Exactly solvable pieces for the spin-1/2 Heisenberg model on the triangle-decorated honeycomb lattice, J = (1, 1)

Spins 1/2 sit on the infinite honeycomb lattice with an extra site joined to both ends of every bond. Its 2D cell has five sites (A1, A2, B1 to B3), and A2(−1,0) is A2 shifted by (−1,0) cells. Each cell's nine bonds form two symmetry classes:
class 1, J₁ = 1: A1–A2, A1–A2(−1,0), A1–A2(0,−1) (original bonds, making a connected net)
class 2, J₂ = 1: A1–B1(0,−1), A1–B2, A1–B3(−1,0), A2–B1, A2–B2, A2–B3 (making a connected net)
H = Σ J Sᵢ·Sⱼ counts each bond once, with ħ = 1. Bound the ground-state energy per site, e.

Decimal bounds are rounded outwards (lower ones down, upper ones up). Gaps and percentages come from the printed numbers.

Let cₖ be the mean of ⟨S·S⟩ over class k. The classes have 3/5 and 6/5 bonds per site, so e = (3/5)c₁ + (6/5)c₂. An operator inequality on a small piece, averaged over its symmetry copies, constrains c₁ and c₂ in any state. Minimizing e under such constraints gives a lower bound. A piece's sites are numbered as listed, and a sum of spins shares its letter with its quantum number.

Single bonds allow −3/4 ≤ c₁, c₂ ≤ 1/4, so e ≥ −27/20, with the optimum c = (−3/4, −3/4).

Stars.
(a) On the four-arm star {A1, A2, B2, B1(0,−1), B3(−1,0)}, K = S₂+S₃+S₄+S₅ and T = S₁+K give S₁·K = (1/2)T(T+1) − (1/2)K(K+1) − 3/8, with minimum −3/2 at (K, T) = (2, 3/2) (next −1 at (1, 1/2), then 0 at (0, 1/2)). Its bonds 1–2 (class 1) and 1–3, 1–4, 1–5 (class 2) give c₁ + 3c₂ ≥ −3/2, which the last optimum's −3 violates.
(b) On the six-arm star {A1, A2, B2, A2(−1,0), A2(0,−1), B1(0,−1), B3(−1,0)}, K = S₂+…+S₇ and T = S₁+K give S₁·K = (1/2)T(T+1) − (1/2)K(K+1) − 3/8, with minimum −2 at (K, T) = (3, 5/2) (next −3/2 at (2, 3/2), then −1 at (1, 1/2)). Its bonds 1–2, 1–4, 1–5 (class 1) and 1–3, 1–6, 1–7 (class 2) give 3c₁ + 3c₂ ≥ −2, which the last optimum's −9/2 violates.
By (a) and (b), e = (3/10)(c₁ + 3c₂) + (1/10)(3c₁ + 3c₂) ≥ −9/20 − 1/5 = −13/20, now at c = (−1/4, −5/12).

Simplices.
(c) On the triangle {A1, A2, B2}, T = S₁+S₂+S₃ gives S₁·S₂ + S₁·S₃ + S₂·S₃ = (1/2)T(T+1) − 9/8, with minimum −3/4 at T = 1/2 (next 3/4 at 3/2). Its bonds 1–2 (class 1) and 1–3, 2–3 (class 2) give c₁ + 2c₂ ≥ −3/4, which the last optimum's −13/12 violates.
By (c), e = (3/5)(c₁ + 2c₂) ≥ −9/20, now at c = (−5/12, −1/6).

Pieces with weighted inner bonds gain nothing, as c = (1/12, −5/12) has the same energy and satisfies the earlier ones and all 14 inequalities kept for these pieces, which aren't listed here.

Trial states give upper bounds.
Point the spins in a plane, with A1 at 0°, A2 at 120°, B1 at 240°, B2 at 240°, B3 at 240° in every cell. Then c₁ = (1/4)cos 120° and c₂ = (1/4)cos 120°, so e ≤ −9/40 = −0.225.
Put B1, B2 and B3 down and A1 and A2 up in every cell. Then 0 of 3 and 6 of 6 bonds are antiparallel, so c = (1/4, −1/4) and e ≤ −3/20 = −0.15.
On each antiparallel bond, with i up and j down, now apply exp(−2iθ SˣᵢSʸⱼ), and write s = sin θ, u = cos θ. These gates commute, and a partner of spin S shortens a site's mean spin by u^(2S). Summing 2S over a site's partners gives m = 3 (A1, A2) and 2 (B1, B2, B3). With g = uᵐ⁻¹, a gated bond's ⟨S·S⟩ is multiplied by gᵢgⱼ + s(gᵢ + gⱼ), and any other's by u^(2S) for each partner that its ends don't share:
  c₁ = (1/4)u⁴
  c₂ = −(1/4)u³ − (1/4)su − (1/4)su²
At s = 0.54, c ≈ (0.12546, −0.35832) and e ≤ −0.3547.
Or isolate the bond {A1, B2} and the two-arm star {A2, B1, B3}, repeated in every cell. Rotation-averaged ground states make all other bonds vanish. On {A2, B1, B3}, K = S₂+S₃ and T = S₁+K give S₁·K = (1/2)T(T+1) − (1/2)K(K+1) − 3/8, with minimum −1 at (K, T) = (1, 1/2). So e ≤ (−3/4 − 1)/5 = −7/20 = −0.35.

Each row keeps the pieces above it, except in the last column. Gaps run from the exact fractions above to the −0.3547 of the gated state, relative to its magnitude.
pieces added | inequalities kept for these pieces (the strongest for each left side) | e ≥ | gap | e ≥ from these and single bonds
single bonds | 4 | −1.3500 | 281% | −1.3500
stars | 7 | −0.6500 | 83% | −0.6500
simplices | 1 | −0.4500 | 27% | −0.4500
pieces with weighted inner bonds | 14 | −0.4500 | 27% | −0.4500
The last column also rests on:
  2c₁ + 4c₂ ≥ −3/2, from weights 1 (1–2, 1–3, 1–4, 1–5, 2–3, 4–5) on the bow tie {A1, A2, B2, A2(−1,0), B3(−1,0)}
  for pieces with weighted inner bonds, e = (3/10)(2c₁ + 4c₂) ≥ −9/20
Of the inequalities kept in all rows together, 18 aren't printed above, as no bound in the table needs them.

So −0.4500 ≤ e ≤ −0.3547. With e ≤ −0.3547, single bonds and the lettered inequalities force −0.500 ≤ c₂ ≤ 0.076.

Varying J₂ alone also uses:
  3c₁ ≥ −5/4, from equal weights on the three-arm star {A1, A2, A2(−1,0), A2(0,−1)}
  3c₂ ≥ −5/4, from equal weights on the three-arm star {A1, B2, B1(0,−1), B3(−1,0)}
  6c₁ + 9c₂ ≥ −13/4, from weights 2 (1–2, 1–3, 1–4, 1–5, 1–6, 1–7) and 1 (2–3, 4–5, 6–7) on the three-triangle windmill {A1, A2, B2, A2(−1,0), B3(−1,0), A2(0,−1), B1(0,−1)}
The bound is then a broken line:
J₂ | optimal c | e ≥
0 to 3/4 | (−5/12, −1/12) | −1/4 − (1/10)J₂
3/4 to 2 | (1/12, −5/12) | 1/20 − (1/2)J₂